# Finding the square that refutes an approximate density matrix: 2 electrons in 3 orbitals of TiHN

TiHN, bent to 120°. It lies in the xy plane. Bond lengths in Å: Ti–N 1.60. We keep 2 electrons in 3 localized RHF/def2-SVP orbitals, and freeze the other 28. Filled in the mean field: 1 = πz(Ti–N). Empty: 2 = dxz(Ti), 3 = πz*(Ti–N).

H = Σ h_pq E_pq + ½ Σ (pq|rs) (E_pq E_rs − δ_qr E_ps), where E_pq = a†_p↑ a_q↑ + a†_p↓ a_q↓. It is defined by these rounded integrals, in millihartree, with h_pq = h_qp and (pq|rs) = (qp|rs) = (rs|pq). Any others are zero.
h11 = −878, h22 = −578, h33 = −538, h13 = 73, h23 = 4
(11|11) = 507, (11|22) = 366, (11|33) = 452, (22|22) = 635, (22|33) = 518, (33|33) = 547
(12|12) = 7, (13|13) = 132, (23|23) = 18
(11|13) = −73, (22|12) = −1, (22|13) = 125, (33|13) = 47
(12|23) = 10

Proved bounds are rounded outwards. Means, estimates and other approximate numbers below are rounded one at a time, so a list of them can miss its exact total in the last digit, and one that shows as zero may just be small.

Several common approximations to the lowest energy E of 2 electrons aren't the energy of any state, so they can fall below E. When one does, its one- and two-electron density matrices must give a negative mean to some operator that is really nonnegative. The aim is to find a simple one, a square |A|² = A†A, since the same squares are what a rigorous lower bound would need.

## A trial state

H is small enough to diagonalize numerically, so we use the ground state and its energy to choose a short trial state, allowing up to six configurations and 20 determinants in all. For an upper bound, mix these configurations, where |↑0↓⟩ means a†_1↑ a†_3↓ acting on the vacuum, and so on:
φ1 = |200⟩
φ2 = |002⟩
φ3 = |↑0↓⟩ − |↓0↑⟩
The determinant |200⟩ has the energy −2·878 + 507 = −1249. By the Slater–Condon rules, the lower triangle of ⟨φi|H + 1249|φj⟩ is
φ1: 0
φ2: 132, 720
φ3: 0, 240, 834
Take ψ = 20 φ1 − 4 φ2 + φ3. Then ⟨ψ|H + 1249|ψ⟩ = −10686 and ⟨ψ|ψ⟩ = 418, so E ≤ −1249 − 10686/418 ≤ −1274.5.

## Three approximations

For each excited configuration φk, let v be its matrix element with φ1, d its diagonal element in the matrix above, and s = ⟨φk|φk⟩. Second-order (Epstein–Nesbet) perturbation theory gives it the amplitude −v/d and lowers the energy by v²/d. Treating the excitations as independent solves each 2 × 2 problem with φ1 exactly, which lowers the energy by √((d/2s)² + v²/s) − d/2s. The coupled electron pair approximation CEPA(0) keeps the couplings between the excitations, and solves Σ_l K_kl t_l = −v_k, with K the excited configurations' block of the matrix above. Each excitation then lowers the energy by −v t. We confine all three methods to these configurations, which we picked from the single and double excitations of φ1 in the ground state.

| configuration | v | d | s | second order | independent | CEPA(0) t | −v t |
| --- | --- | --- | --- | --- | --- | --- | --- |
| φ2 | 132 | 720 | 1 | 24.2 | 23.4 | −0.203 | 26.8 |
| φ3 | 0 | 834 | 2 | 0.0 | 0.0 | 0.058 | 0.0 |

The energies are about −1273.2 from second-order perturbation theory, −1272.4 from independent excitations and −1275.8 from CEPA(0). Diagonalizing gives E ≈ −1274.6 (computed, not proved), so one of them is too low. Consider CEPA(0).

## Its density matrices

The linear equations make ⟨u|H − E₁|u⟩ stationary, for u = φ1 + Σ t φ and E₁ the energy of φ1, and its value is then Σ v t. So the method's energy is Σ w ⟨u|H|u⟩ for these unnormalized vectors u and weights w, with the amplitudes rounded:
u1 = φ1 − 0.203 φ2 + 0.058 φ3, with w = 1
u2 = φ1, with w = −0.047937
The last weight makes Σ w ⟨u|u⟩ = 1. With these rounded amplitudes, taking the means of all one- and two-electron operators by the same rule gives the energy −1275.8 and the occupations (1.911, 0.000, 0.089), after rounding. Only φ1 has a negative weight. So a square can be negative only if it is smaller on u1 than on φ1, for their lengths.

## The search

Let P_pp = a_p↓ a_p↑ and P_pq = a_q↓ a_p↑ + a_p↓ a_q↑ remove singlet pairs, let R_pq = (√2 a_q↑ a_p↑, a_q↓ a_p↑ + a_q↑ a_p↓, √2 a_q↓ a_p↓) remove a triplet pair, and let S_pq = ½ a_p† σ a_q, with σ the Pauli matrices. Write P12 for P_pq with p = 1 and q = 2, and so on, and sum a vector's square over its components. Squares of the P and R make up the D condition, those of their adjoints the Q condition, and those of the E and S the G condition. In each of the six types P, R, P†, R†, E and S, start from an operator A that annihilates φ1, and an operator B that takes φ1, or another configuration, to the same place as A takes an excited configuration. The mean of |A + cB|² is least at c = −⟨A†B⟩/⟨B†B⟩, where it is ⟨A†A⟩ − ⟨A†B⟩²/⟨B†B⟩. To find such pairs, compute these means for every A that annihilates φ1 and every B of its type that doesn't, apart from the E_pp and S_pp.

Of the ten pairs with |⟨A†B⟩| > 0.02 and ⟨B†B⟩ > 0.1, the table has the eight with the largest ⟨A†B⟩²/⟨B†B⟩, taking at most two of each type.

| A | B | ⟨A†A⟩ | ⟨A†B⟩ | ⟨B†B⟩ | least mean |
| --- | --- | --- | --- | --- | --- |
| P13 | P11 | 0.01346 | 0.11600 | 0.95206 | −0.0007 |
| P33 | P11 | 0.0412 | −0.2030 | 0.9521 | −0.0021 |
| P11† | P33† | 0.0412 | −0.2030 | 0.9521 | −0.0021 |
| P13† | P33† | 0.01346 | −0.11600 | 0.95206 | −0.0007 |
| R12† | R23† | 0.2674 | 0.2774 | 5.7326 | 0.2540 |
| E13 | E31 | 0.0959 | −0.4060 | 1.9176 | 0.0099 |
| E23 | E21 | 0.08915 | 0.09245 | 1.91085 | 0.0847 |
| S13 | S31 | 0.0618 | 0.3045 | 1.4281 | −0.0031 |

An operator can take part in several excitations, and then it needs a partner for each. So in each type, take up to ten operators from the leading pairs, and try every set of two to four of them that has an A and a B and is connected by means above 0.02 in size. The best set is the one whose matrix of means ⟨X†Y⟩ has the lowest eigenvalue, after a penalty for each extra operator. Of the twelve sets tried, the best in each type has only two operators.

## A negative square

Among the best sets of each type, the most negative eigenvalue is about −0.0030, and comes from moving an electron with a spin matrix. Rounding its eigenvector gives the square
|S13 − 0.21 S31|²
Its matrix elements ⟨u|·|u⟩ in u1 and u2 are about 0.00007 and 0.06615. With their weights these add up to about −0.00310, and exact arithmetic confirms that the sum is negative. In ψ, which is a real state, the same square has the mean 0.00014.

## Result

So it is proved that no state, pure or mixed, has these density matrices: they break the G condition. The lowest eigenvalues of the whole D, Q and G matrices, in these operators, are about −0.0026, −0.0026 and −0.0046. Imposing all three conditions and minimizing gives a lower bound of about −1274.6 (computed, not proved), which rules out the approximate energy too, by 1.2.

# The same method for 4 electrons in 3 orbitals of Ti(CH₂)₂

Ti(CH₂)₂, linear at the metal. Bond lengths in Å: Ti–C2, Ti–C5 1.89. We keep 4 electrons in 3 localized RHF/def2-SVP orbitals, and freeze the other 34. Filled in the mean field: 1 = π(C2–Ti–C5), 2 = p(C2) + p(C5). Empty: 3 = π*(C2–Ti–C5).

H = Σ h_pq E_pq + ½ Σ (pq|rs) (E_pq E_rs − δ_qr E_ps), where E_pq = a†_p↑ a_q↑ + a†_p↓ a_q↓. It is defined by these rounded integrals, in units of 10 millihartree, with h_pq = h_qp and (pq|rs) = (qp|rs) = (rs|pq). Any others are zero.
h11 = −129, h22 = −101, h33 = −99, h13 = 14
(11|11) = 41, (11|22) = 29, (11|33) = 38, (22|22) = 28, (22|33) = 30, (33|33) = 39
(12|12) = 7, (13|13) = 11, (23|23) = 9
(11|13) = −10, (22|13) = 1, (33|13) = −4
(12|23) = 7

Several common approximations to the lowest energy E of 4 electrons aren't the energy of any state, so they can fall below E.

## A trial state

H is small enough to diagonalize numerically, so we use the ground state and its energy to choose a short trial state, allowing up to six configurations and 20 determinants in all. For an upper bound, mix these configurations, where |220⟩ means a†_1↑ a†_1↓ a†_2↑ a†_2↓ acting on the vacuum, and so on:
φ1 = |220⟩
φ2 = |022⟩
φ3 = |202⟩
The determinant |220⟩ has the energy −2·129 − 2·101 + 41 + 28 + 4·29 − 2·7 = −289. By the Slater–Condon rules, the lower triangle of ⟨φi|H + 289|φj⟩ is
φ1: 0
φ2: 11, 58
φ3: 9, 7, 43
Take ψ = 50 φ1 − 8 φ2 − 9 φ3. Then ⟨ψ|H + 289|ψ⟩ = −8697 and ⟨ψ|ψ⟩ = 2645, so E ≤ −289 − 8697/2645 ≤ −292.28.

## Three approximations

| configuration | v | d | s | second order | independent | CEPA(0) t | −v t |
| --- | --- | --- | --- | --- | --- | --- | --- |
| φ2 | 11 | 58 | 1 | 2.086 | 2.016 | −0.1677 | 1.845 |
| φ3 | 9 | 43 | 1 | 1.884 | 1.808 | −0.182 | 1.638 |

The energies are about −292.97 from second-order perturbation theory, −292.82 from independent excitations and −292.48 from CEPA(0). Diagonalizing gives E ≈ −292.31 (computed, not proved), so all three are too low. Consider CEPA(0).

## Its density matrices

The linear equations make ⟨u|H − E₁|u⟩ stationary, for u = φ1 + Σ t φ and E₁ the energy of φ1, and its value is then Σ v t. So the method's energy is Σ w ⟨u|H|u⟩ for these unnormalized vectors u and weights w, with the amplitudes rounded:
u1 = φ1 − 0.168 φ2 − 0.182 φ3, with w = 1
u2 = φ1, with w = −0.061348
With these rounded amplitudes, taking the means of all one- and two-electron operators by the same rule gives the energy −292.48 and the occupations (1.944, 1.934, 0.123), after rounding. Only φ1 has a negative weight. So a square can be negative only if it is smaller on u1 than on φ1, for their lengths.

## The search

The table has all eight pairs with |⟨A†B⟩| > 0.02 and ⟨B†B⟩ > 0.1.

| A | B | ⟨A†A⟩ | ⟨A†B⟩ | ⟨B†B⟩ | least mean |
| --- | --- | --- | --- | --- | --- |
| P33 | P11 | 0.0613 | −0.1680 | 0.9718 | 0.0323 |
| P33 | P22 | 0.06135 | −0.18200 | 0.96688 | 0.0271 |
| P11† | P33† | 0.02822 | −0.16800 | 0.93865 | −0.0018 |
| P22† | P33† | 0.0331 | −0.1820 | 0.9387 | −0.0022 |
| E13 | E31 | 0.0564 | −0.3360 | 1.8773 | −0.0037 |
| E23 | E32 | 0.06625 | −0.36400 | 1.87730 | −0.0043 |
| S13 | S31 | 0.0423 | 0.2520 | 1.4080 | −0.0028 |
| S23 | S32 | 0.0497 | 0.2730 | 1.4080 | −0.0032 |

Of the ten sets tried, here is the best in each type, unless it has only two operators, with the lower triangle of its matrix of means.

For removing a singlet pair:
P33: 0.0613
P11: −0.1680, 0.9718
P22: −0.1820, 0.0306, 0.9669
Before rounding, its lowest eigenvalue is about 0.0000.

For adding a singlet pair:
P11†: 0.0282
P22†: 0.0306, 0.0331
P33†: −0.1680, −0.1820, 0.9387
Before rounding, its lowest eigenvalue is about −0.0037.

## A negative square

Among the best sets of each type, the most negative eigenvalue is about −0.0042, and comes from moving an electron. Rounding its eigenvector gives the square
|E23 + 0.19 E32|²
Its matrix elements ⟨u|·|u⟩ in u1 and u2 are about 0.00013 and 0.07220. With their weights these add up to about −0.00430, and exact arithmetic confirms that the sum is negative. In ψ, which is a real state, the same square has the mean 0.00019.

## Result

So it is proved that no state, pure or mixed, has these density matrices: they break the G condition. The lowest eigenvalues of the whole D, Q and G matrices, in these operators, are about 0.0000, −0.0037 and −0.0042. Imposing all three conditions and minimizing gives a lower bound of about −292.31 (computed, not proved), which rules out the approximate energy too, by 0.17.

# The same method for 7 electrons in 5 orbitals of CH₂=CHCH₂···Cl···Cl with Cl1 3.96 Å from C2 and 2.08 Å from Cl10

The reacting complex CH₂=CHCH₂···Cl···Cl, with Cl1 3.96 Å from C2 and 2.08 Å from Cl10, in a straight line. We keep 7 electrons in 5 localized ROHF/6-31G* orbitals of the doublet, and freeze the other 50. Filled in the mean field: 1 = σ(Cl1–Cl10), 2 = p(Cl10), 3 = p(Cl1). Half filled: 4 = sp(C2). Empty: 5 = σ*(Cl1–Cl10).

H = Σ h_pq E_pq + ½ Σ (pq|rs) (E_pq E_rs − δ_qr E_ps), where E_pq = a†_p↑ a_q↑ + a†_p↓ a_q↓. It is defined by these rounded integrals, in millihartree, with h_pq = h_qp and (pq|rs) = (qp|rs) = (rs|pq). Any others are zero.
h11 = −2899, h22 = −2358, h33 = −2405, h44 = −1098, h55 = −2329, h14 = −14, h15 = −22, h23 = −60, h45 = 44
(11|11) = 532, (11|22) = 390, (11|33) = 389, (11|44) = 116, (11|55) = 455, (22|22) = 535, (22|33) = 233, (22|44) = 91, (22|55) = 373, (33|33) = 535, (33|44) = 141, (33|55) = 375, (44|44) = 544, (44|55) = 122, (55|55) = 431
(12|12) = 19, (13|13) = 19, (15|15) = 130, (23|23) = 2, (25|25) = 18, (35|35) = 18, (45|45) = 1
(11|14) = 5, (11|15) = −1, (11|23) = 8, (11|45) = −9, (22|14) = 7, (22|15) = −111, (22|45) = −9, (33|15) = 111, (33|45) = −6, (44|14) = −4, (44|15) = 22, (44|23) = −1, (44|45) = 18, (55|14) = 4, (55|15) = 1, (55|23) = 2, (55|45) = −9
(12|13) = 7, (12|24) = 1, (12|25) = −17, (12|35) = 3, (13|25) = −3, (13|35) = 17, (14|15) = −4, (15|45) = 2, (24|25) = −1, (25|35) = −1

Several common approximations to the lowest energy E of 7 electrons aren't the energy of any state, so they can fall below E.

## A trial state

H is small enough to diagonalize numerically, so we use the ground state and its energy to choose a short trial state, allowing up to six configurations and 20 determinants in all. For an upper bound, mix these configurations, where |222↑0⟩ means a†_1↑ a†_1↓ a†_2↑ a†_2↓ a†_3↑ a†_3↓ a†_4↑ acting on the vacuum, and so on:
φ1 = |222↑0⟩
φ2 = |022↑2⟩
φ3 = |220↑2⟩
φ4 = |202↑2⟩
The determinant |222↑0⟩ has the energy −2·2899 − 2·2358 − 2·2405 − 1098 + 532 + 535 + 535 + 4·390 + 4·389 + 2·116 + 4·233 + 2·91 + 2·141 − 2·19 − 2·19 − 2·2 = −10156. By the Slater–Condon rules, the lower triangle of ⟨φi|H + 10156|φj⟩ is
φ1: 0
φ2: 130, 930
φ3: 18, 19, 579
φ4: 18, 19, 2, 589
Take ψ = 50 φ1 − 7 φ2 − φ3 − φ4. Then ⟨ψ|H + 10156|ψ⟩ = −47326 and ⟨ψ|ψ⟩ = 2551, so E ≤ −10156 − 47326/2551 ≤ −10174.5.

## Three approximations

| configuration | v | d | s | second order | independent | CEPA(0) t | −v t |
| --- | --- | --- | --- | --- | --- | --- | --- |
| φ2 | 130 | 930 | 1 | 18.17 | 17.83 | −0.1387 | 18.03 |
| φ3 | 18 | 579 | 1 | 0.56 | 0.56 | −0.0264 | 0.48 |
| φ4 | 18 | 589 | 1 | 0.55 | 0.55 | −0.026 | 0.47 |

The energies are about −10175.3 from second-order perturbation theory, −10174.9 from independent excitations and −10175.0 from CEPA(0). Diagonalizing gives E ≈ −10174.8 (computed, not proved), so all three are too low. Consider second-order perturbation theory.

## Its density matrices

For u = φ1 + t φk, and E₁ the energy of φ1, ⟨u|H − E₁|u⟩ is 2tv + t²d, which is −v²/d at t = −v/d. So the method's energy is Σ w ⟨u|H|u⟩ for these unnormalized vectors u and weights w, with the amplitudes rounded:
u1 = φ1 − 0.14 φ2, with w = 1
u2 = φ1 − 0.031 φ3, with w = 1
u3 = φ1 − 0.031 φ4, with w = 1
u4 = φ1, with w = −2.021522
With these rounded amplitudes, taking the means of all one- and two-electron operators by the same rule gives the energy −10175.3 and the occupations (1.961, 1.998, 1.998, 1.000, 0.043), after rounding. Only φ1 has a negative weight. So a square can be negative only if it is smaller on the other vectors, taken together, than on φ1, for their lengths.

## The search

Of the twelve pairs with |⟨A†B⟩| > 0.02 and ⟨B†B⟩ > 0.1, the table has the eight with the largest ⟨A†B⟩²/⟨B†B⟩, taking at most two of each type.

| A | B | ⟨A†A⟩ | ⟨A†B⟩ | ⟨B†B⟩ | least mean |
| --- | --- | --- | --- | --- | --- |
| P55 | P11 | 0.0215 | −0.1400 | 0.9804 | 0.0015 |
| P55 | P22 | 0.02152 | −0.03100 | 0.99904 | 0.0206 |
| P11† | P55† | 0.0196 | −0.1400 | 0.9785 | −0.0004 |
| P22† | P55† | 0.0010 | −0.0310 | 0.9785 | 0.0000 |
| E15 | E51 | 0.0392 | −0.2800 | 1.9570 | −0.0009 |
| E25 | E52 | 0.00192 | −0.06200 | 1.95696 | 0.0000 |
| S15 | S51 | 0.0294 | 0.2100 | 1.4677 | −0.0006 |
| S25 | S52 | 0.00144 | 0.04650 | 1.46772 | 0.0000 |

Of the 20 sets tried, here is the best in each type, unless it has only two operators, with the lower triangle of its matrix of means.

For removing a singlet pair:
P55: 0.0215
P11: −0.1400, 0.9804
P22: −0.0310, 0.0000, 0.9990
P33: −0.0310, 0.0000, 0.0000, 0.9990
Before rounding, its lowest eigenvalue is about −0.0004.

For adding a singlet pair:
P11†: 0.0196
P22†: 0.0000, 0.0010
P33†: 0.0000, 0.0000, 0.0010
P55†: −0.1400, −0.0310, −0.0310, 0.9785
Before rounding, its lowest eigenvalue is about −0.0069.

## A negative square

Among the best sets of each type, the most negative eigenvalue is about −0.0069, and comes from adding a singlet pair. Rounding its eigenvector gives the square
|P11† + 0.75 P22† + 0.75 P33† + 0.19 P55†|²
Its matrix elements ⟨u|·|u⟩ in u1, u2, u3 and u4 are about 0.0025000, 0.0278056, 0.0278056 and 0.0361000. With their weights these add up to about −0.01487, and exact arithmetic confirms that the sum is negative. In ψ, which is a real state, the same square has the mean 0.00039.

## Result

So it is proved that no state, pure or mixed, has these density matrices: they break the Q condition. The lowest eigenvalues of the whole D, Q and G matrices, in these operators, are about −0.0004, −0.0069 and −0.0008. Imposing all three conditions and minimizing gives a lower bound of about −10174.8 (computed, not proved), which rules out the approximate energy too, by 0.5.

# The same method for one C=C bond and one C–C σ bond of 1,4-pentadiene with its C3–C4–C5–H12 dihedral at 0°

1,4-pentadiene (C₅H₈, SMILES C=CCC=C, with its heavy atoms numbered from the left), with its C3–C4–C5–H12 dihedral at 0°. Bond lengths in Å: C3–C4 1.50; C4–C5 1.32. We keep 6 electrons in 6 localized RHF/6-31G orbitals, and freeze the other 32. Filled in the mean field: 1 = σ(C4–C5), 2 = σ(C3–C4), 3 = π(C4–C5). Empty: 4 = π*(C4–C5), 5 = σ*(C3–C4), 6 = σ*(C4–C5). Only the repulsion integrals that round to at least 20 millihartree in size are kept, and the mean field of the others is included in h.

H = Σ h_pq E_pq + ½ Σ (pq|rs) (E_pq E_rs − δ_qr E_ps), where E_pq = a†_p↑ a_q↑ + a†_p↓ a_q↓. It is defined by these rounded integrals, in units of 10 millihartree, with h_pq = h_qp and (pq|rs) = (qp|rs) = (rs|pq). Any others are zero.
h11 = −342, h22 = −296, h33 = −250, h44 = −231, h55 = −200, h66 = −208, h12 = −13, h15 = 6, h16 = −17, h25 = 36, h26 = −5, h34 = −20, h56 = 4
(11|11) = 76, (11|22) = 41, (11|33) = 51, (11|44) = 52, (11|55) = 42, (11|66) = 68, (22|22) = 69, (22|33) = 36, (22|44) = 40, (22|55) = 64, (22|66) = 42, (33|33) = 45, (33|44) = 46, (33|55) = 36, (33|66) = 50, (44|44) = 50, (44|55) = 40, (44|66) = 53, (55|55) = 63, (55|66) = 43, (66|66) = 67
(13|13) = 6, (14|14) = 2, (15|15) = 2, (16|16) = 14, (23|23) = 2, (24|24) = 2, (25|25) = 15, (26|26) = 2, (34|34) = 14, (36|36) = 3, (45|45) = 2, (46|46) = 4, (56|56) = 2
(11|25) = −11, (11|26) = 3, (22|12) = 2, (22|15) = −3, (22|16) = 9, (22|34) = 11, (33|25) = −7, (44|25) = −9, (55|15) = −2, (55|16) = 9, (55|34) = 11, (66|25) = −11, (66|26) = 2
(13|24) = 2, (13|46) = 5, (14|36) = 3, (15|56) = 2, (16|25) = −4, (16|34) = 11, (23|24) = 2, (23|45) = −2, (24|35) = −2, (24|45) = −2, (25|34) = −4, (26|56) = −2, (35|45) = 2

Several common approximations to the lowest energy E of 6 electrons aren't the energy of any state, so they can fall below E.

## A trial state

H is small enough to diagonalize numerically, so we use the ground state and its energy to choose a short trial state, allowing up to six configurations and 20 determinants in all. For an upper bound, mix these configurations, where |↑2↓↑0↓⟩ means a†_1↑ a†_2↑ a†_2↓ a†_3↓ a†_4↑ a†_6↓ acting on the vacuum, and so on:
φ1 = |222000⟩
φ2 = |220200⟩
φ3 = |↑2↑↓0↓⟩ − 2|↑2↓↑0↓⟩ + |↑2↓↓0↑⟩ + |↓2↑↑0↓⟩ − 2|↓2↑↓0↑⟩ + |↓2↓↑0↑⟩
φ4 = |202020⟩
φ5 = |022002⟩
φ6 = |2↑↓↑↓0⟩ − |2↑↓↓↑0⟩ − |2↓↑↑↓0⟩ + |2↓↑↓↑0⟩
The determinant |222000⟩ has the energy −2·342 − 2·296 − 2·250 + 76 + 69 + 45 + 4·41 + 4·51 + 4·36 − 2·6 − 2·2 = −1090. By the Slater–Condon rules, the lower triangle of ⟨φi|H + 1090|φj⟩ is
φ1: 0
φ2: 14, 71
φ3: 66, 36, 2184
φ4: 15, 0, 0, 190
φ5: 14, 0, 36, 0, 261
φ6: 12, 0, 24, 0, 0, 470
Take ψ = 200 φ1 − 34 φ2 − 5 φ3 − 15 φ4 − 10 φ5 − 5 φ6. Then ⟨ψ|H + 1090|ψ⟩ = −258084 and ⟨ψ|ψ⟩ = 41881, so E ≤ −1090 − 258084/41881 ≤ −1096.16.

## Three approximations

| configuration | v | d | s | second order | independent | CEPA(0) t | −v t |
| --- | --- | --- | --- | --- | --- | --- | --- |
| φ2 | 14 | 71 | 1 | 2.761 | 2.661 | −0.18395 | 2.575 |
| φ3 | 66 | 2184 | 12 | 1.995 | 1.973 | −0.026097 | 1.722 |
| φ4 | 15 | 190 | 1 | 1.184 | 1.177 | −0.0789 | 1.184 |
| φ5 | 14 | 261 | 1 | 0.751 | 0.749 | −0.05004 | 0.701 |
| φ6 | 12 | 470 | 4 | 0.306 | 0.306 | −0.0242 | 0.290 |

The energies are about −1097.00 from second-order perturbation theory, −1096.87 from independent excitations and −1096.47 from CEPA(0). Diagonalizing gives E ≈ −1096.62 (computed, not proved), so two of them are too low. Consider second-order perturbation theory.

## Its density matrices

For u = φ1 + t φk, and E₁ the energy of φ1, ⟨u|H − E₁|u⟩ is 2tv + t²d, which is −v²/d at t = −v/d. So the method's energy is Σ w ⟨u|H|u⟩ for these unnormalized vectors u and weights w, with the amplitudes rounded:
u1 = φ1 − 0.197 φ2, with w = 1
u2 = φ1 − 0.03 φ3, with w = 1
u3 = φ1 − 0.079 φ4, with w = 1
u4 = φ1 − 0.054 φ5, with w = 1
u5 = φ1 − 0.026 φ6, with w = 1
u6 = φ1, with w = −4.06147
With these rounded amplitudes, taking the means of all one- and two-electron operators by the same rule gives the energy −1097.00 and the occupations (1.983, 1.985, 1.909, 0.091, 0.015, 0.017), after rounding. Only φ1 has a negative weight. So a square can be negative only if it is smaller on the other vectors, taken together, than on φ1, for their lengths.

## The search

Of the 32 pairs with |⟨A†B⟩| > 0.02 and ⟨B†B⟩ > 0.1, the table has the eight with the largest ⟨A†B⟩²/⟨B†B⟩, taking at most two of each type.

| A | B | ⟨A†A⟩ | ⟨A†B⟩ | ⟨B†B⟩ | least mean |
| --- | --- | --- | --- | --- | --- |
| P44 | P33 | 0.03881 | −0.19700 | 0.94769 | −0.0021 |
| P46 | P13 | 0.0162 | −0.1800 | 1.9084 | −0.0008 |
| P13† | P46† | 0.0162 | −0.1800 | 1.9084 | −0.0008 |
| P33† | P44† | 0.03881 | −0.19700 | 0.94769 | −0.0021 |
| E16 | E43 | 0.0220 | −0.1800 | 1.9129 | 0.0051 |
| E34 | E43 | 0.0952 | −0.3940 | 1.9129 | 0.0140 |
| S25 | S52 | 0.01038 | 0.11850 | 1.48760 | 0.0009 |
| S34 | S43 | 0.0606 | 0.2955 | 1.4239 | −0.0007 |

Of the 70 sets tried, here is the best in each type, unless it has only two operators, with the lower triangle of its matrix of means.

For moving an electron:
E16: 0.0220
E34: 0.0000, 0.0952
E43: −0.1800, −0.3940, 1.9129
E61: −0.1080, −0.1800, 0.0000, 1.9888
Before rounding, its lowest eigenvalue is about −0.0459.

For moving an electron with a spin matrix:
S16: 0.0057
S34: 0.0000, 0.0606
S43: 0.0450, 0.2955, 1.4239
S61: 0.0810, 0.0450, 0.0000, 1.4808
Before rounding, its lowest eigenvalue is about −0.0125.

## A negative square

Among the best sets of each type, the most negative eigenvalue is about −0.0459, and comes from moving an electron. Rounding its eigenvector gives the square
|E16 + E34 + 0.29 E43 + 0.14 E61|²
Its matrix elements ⟨u|·|u⟩ in u1, u2, u3, u4, u5 and u6 are about 0.058019, 0.086680, 0.208694, 0.183482, 0.208972 and 0.207400. With their weights these add up to about −0.09650, and exact arithmetic confirms that the sum is negative. In ψ, which is a real state, the same square has the mean 0.01196.

## Result

So it is proved that no state, pure or mixed, has these density matrices: they break the G condition. The lowest eigenvalues of the whole D, Q and G matrices, in these operators, are about −0.0021, −0.0021 and −0.0501. Imposing all three conditions and minimizing gives a lower bound of about −1097.21 (computed, not proved), which is 0.21 below the approximate energy. So these squares rule out the method's density matrices, but this bound doesn't rule out its energy.

# The same method for one C=C bond and one C–C σ bond of 1,4-pentadiene with its C3–C4–C5–H12 dihedral at 80°

1,4-pentadiene (C₅H₈, SMILES C=CCC=C, with its heavy atoms numbered from the left), turned about its C4–C5 bond so that the dihedral C3–C4–C5–H12 is 80° (from 1°). Bond lengths in Å: C3–C4 1.50; C4–C5 1.32. We keep 6 electrons in 6 localized RHF/6-31G orbitals, and freeze the other 32. Filled in the mean field: 1 = σ(C4–C5), 2 = σ(C3–C4), 3 = π(C4–C5). Empty: 4 = π*(C4–C5), 5 = σ*(C3–C4), 6 = σ*(C4–C5). Only the repulsion integrals that round to at least 30 millihartree in size are kept, and the mean field of the others is included in h.

H = Σ h_pq E_pq + ½ Σ (pq|rs) (E_pq E_rs − δ_qr E_ps), where E_pq = a†_p↑ a_q↑ + a†_p↓ a_q↓. It is defined by these rounded integrals, in units of 10 millihartree, with h_pq = h_qp and (pq|rs) = (qp|rs) = (rs|pq). Any others are zero.
h11 = −343, h22 = −296, h33 = −245, h44 = −238, h55 = −202, h66 = −210, h12 = −12, h15 = 6, h16 = −17, h23 = 7, h25 = 35, h26 = −5, h34 = −22, h45 = 10, h56 = 4
(11|11) = 76, (11|22) = 41, (11|33) = 51, (11|44) = 53, (11|55) = 42, (11|66) = 68, (22|22) = 69, (22|33) = 36, (22|44) = 41, (22|55) = 63, (22|66) = 42, (33|33) = 44, (33|44) = 46, (33|55) = 35, (33|66) = 49, (44|44) = 51, (44|55) = 41, (44|66) = 53, (55|55) = 63, (55|66) = 43, (66|66) = 67
(13|13) = 6, (14|14) = 3, (16|16) = 14, (25|25) = 15, (34|34) = 14, (36|36) = 3, (46|46) = 4
(11|25) = −11, (11|26) = 3, (22|15) = −3, (22|16) = 9, (22|34) = 11, (33|25) = −7, (44|25) = −9, (55|16) = 9, (55|34) = 11, (66|25) = −11
(13|46) = 4, (14|36) = 3, (16|25) = −4, (16|34) = 11, (25|34) = −4

Several common approximations to the lowest energy E of 6 electrons aren't the energy of any state, so they can fall below E.

## A trial state

H is small enough to diagonalize numerically, so we use the ground state and its energy to choose a short trial state, allowing up to six configurations and 20 determinants in all. For an upper bound, mix these configurations, where |↑2↓↑0↓⟩ means a†_1↑ a†_2↑ a†_2↓ a†_3↓ a†_4↑ a†_6↓ acting on the vacuum, and so on:
φ1 = |222000⟩
φ2 = |220200⟩
φ3 = |↑2↑↓0↓⟩ − 2|↑2↓↑0↓⟩ + |↑2↓↓0↑⟩ + |↓2↑↑0↓⟩ − 2|↓2↑↓0↑⟩ + |↓2↓↑0↑⟩
φ4 = |202020⟩
φ5 = |022002⟩
φ6 = |2↑↑↓↓0⟩ − |2↑↓↑↓0⟩ − |2↓↑↓↑0⟩ + |2↓↓↑↑0⟩
The determinant |222000⟩ has the energy −2·343 − 2·296 − 2·245 + 76 + 69 + 44 + 4·41 + 4·51 + 4·36 − 2·6 = −1079. By the Slater–Condon rules, the lower triangle of ⟨φi|H + 1079|φj⟩ is
φ1: 0
φ2: 14, 55
φ3: 66, 42, 2076
φ4: 15, 0, 0, 182
φ5: 14, 0, 42, 0, 259
φ6: −16, −16, −48, −16, 0, 576
Take ψ = 200 φ1 − 41 φ2 − 5 φ3 − 16 φ4 − 10 φ5 + 3 φ6. Then ⟨ψ|H + 1079|ψ⟩ = −282437 and ⟨ψ|ψ⟩ = 42373, so E ≤ −1079 − 282437/42373 ≤ −1085.66.

## Three approximations

| configuration | v | d | s | second order | independent | CEPA(0) t | −v t |
| --- | --- | --- | --- | --- | --- | --- | --- |
| φ2 | 14 | 55 | 1 | 3.564 | 3.359 | −0.2299 | 3.219 |
| φ3 | 66 | 2076 | 12 | 2.098 | 2.073 | −0.02574 | 1.699 |
| φ4 | 15 | 182 | 1 | 1.236 | 1.228 | −0.0809 | 1.214 |
| φ5 | 14 | 259 | 1 | 0.757 | 0.755 | −0.04988 | 0.698 |
| φ6 | −16 | 576 | 4 | 0.444 | 0.443 | 0.017 | 0.272 |

The energies are about −1087.10 from second-order perturbation theory, −1086.86 from independent excitations and −1086.10 from CEPA(0). Diagonalizing gives E ≈ −1086.35 (computed, not proved), so two of them are too low. Consider second-order perturbation theory.

## Its density matrices

For u = φ1 + t φk, and E₁ the energy of φ1, ⟨u|H − E₁|u⟩ is 2tv + t²d, which is −v²/d at t = −v/d. So the method's energy is Σ w ⟨u|H|u⟩ for these unnormalized vectors u and weights w, with the amplitudes rounded:
u1 = φ1 − 0.255 φ2, with w = 1
u2 = φ1 − 0.032 φ3, with w = 1
u3 = φ1 − 0.082 φ4, with w = 1
u4 = φ1 − 0.054 φ5, with w = 1
u5 = φ1 + 0.028 φ6, with w = 1
u6 = φ1, with w = −4.090089
With these rounded amplitudes, taking the means of all one- and two-electron operators by the same rule gives the energy −1087.10 and the occupations (1.982, 1.983, 1.855, 0.145, 0.017, 0.018), after rounding. Only φ1 has a negative weight. So a square can be negative only if it is smaller on the other vectors, taken together, than on φ1, for their lengths.

## The search

Of the 32 pairs with |⟨A†B⟩| > 0.02 and ⟨B†B⟩ > 0.1, the table has the eight with the largest ⟨A†B⟩²/⟨B†B⟩, taking at most two of each type.

| A | B | ⟨A†A⟩ | ⟨A†B⟩ | ⟨B†B⟩ | least mean |
| --- | --- | --- | --- | --- | --- |
| P44 | P33 | 0.0650 | −0.2550 | 0.9196 | −0.0057 |
| P46 | P13 | 0.01843 | −0.19200 | 1.85484 | −0.0014 |
| P13† | P46† | 0.01843 | −0.19200 | 1.85484 | −0.0014 |
| P33† | P44† | 0.0650 | −0.2550 | 0.9196 | −0.0057 |
| E16 | E43 | 0.0243 | −0.1920 | 1.8638 | 0.0045 |
| E34 | E43 | 0.1548 | −0.5100 | 1.8638 | 0.0152 |
| S25 | S52 | 0.0101 | 0.1230 | 1.4852 | −0.0001 |
| S34 | S43 | 0.09907 | 0.38250 | 1.38086 | −0.0069 |

Of the 55 sets tried, here is the best in each type, unless it has only two operators, with the lower triangle of its matrix of means.

For moving an electron:
E16: 0.0243
E34: 0.0000, 0.1548
E43: −0.1920, −0.5100, 1.8638
E61: −0.1080, −0.1920, 0.0000, 1.9880
Before rounding, its lowest eigenvalue is about −0.0605.

For moving an electron with a spin matrix:
S16: 0.0059
S34: 0.0000, 0.0991
S43: 0.0480, 0.3825, 1.3809
S61: 0.0810, 0.0480, 0.0000, 1.4787
Before rounding, its lowest eigenvalue is about −0.0196.

## A negative square

Among the best sets of each type, the most negative eigenvalue is about −0.0605, and comes from moving an electron. Rounding its eigenvector gives the square
|E16 + 0.98 E34 + 0.36 E43 + 0.14 E61|²
Its matrix elements ⟨u|·|u⟩ in u1, u2, u3, u4, u5 and u6 are about 0.065993, 0.146359, 0.300406, 0.274748, 0.305359 and 0.298400. With their weights these add up to about −0.12762, and exact arithmetic confirms that the sum is negative. In ψ, which is a real state, the same square has the mean 0.02495.

## Result

So it is proved that no state, pure or mixed, has these density matrices: they break the G condition. The lowest eigenvalues of the whole D, Q and G matrices, in these operators, are about −0.0053, −0.0053 and −0.0784. Imposing all three conditions and minimizing gives a lower bound of about −1086.63 (computed, not proved), which rules out the approximate energy too, by 0.47.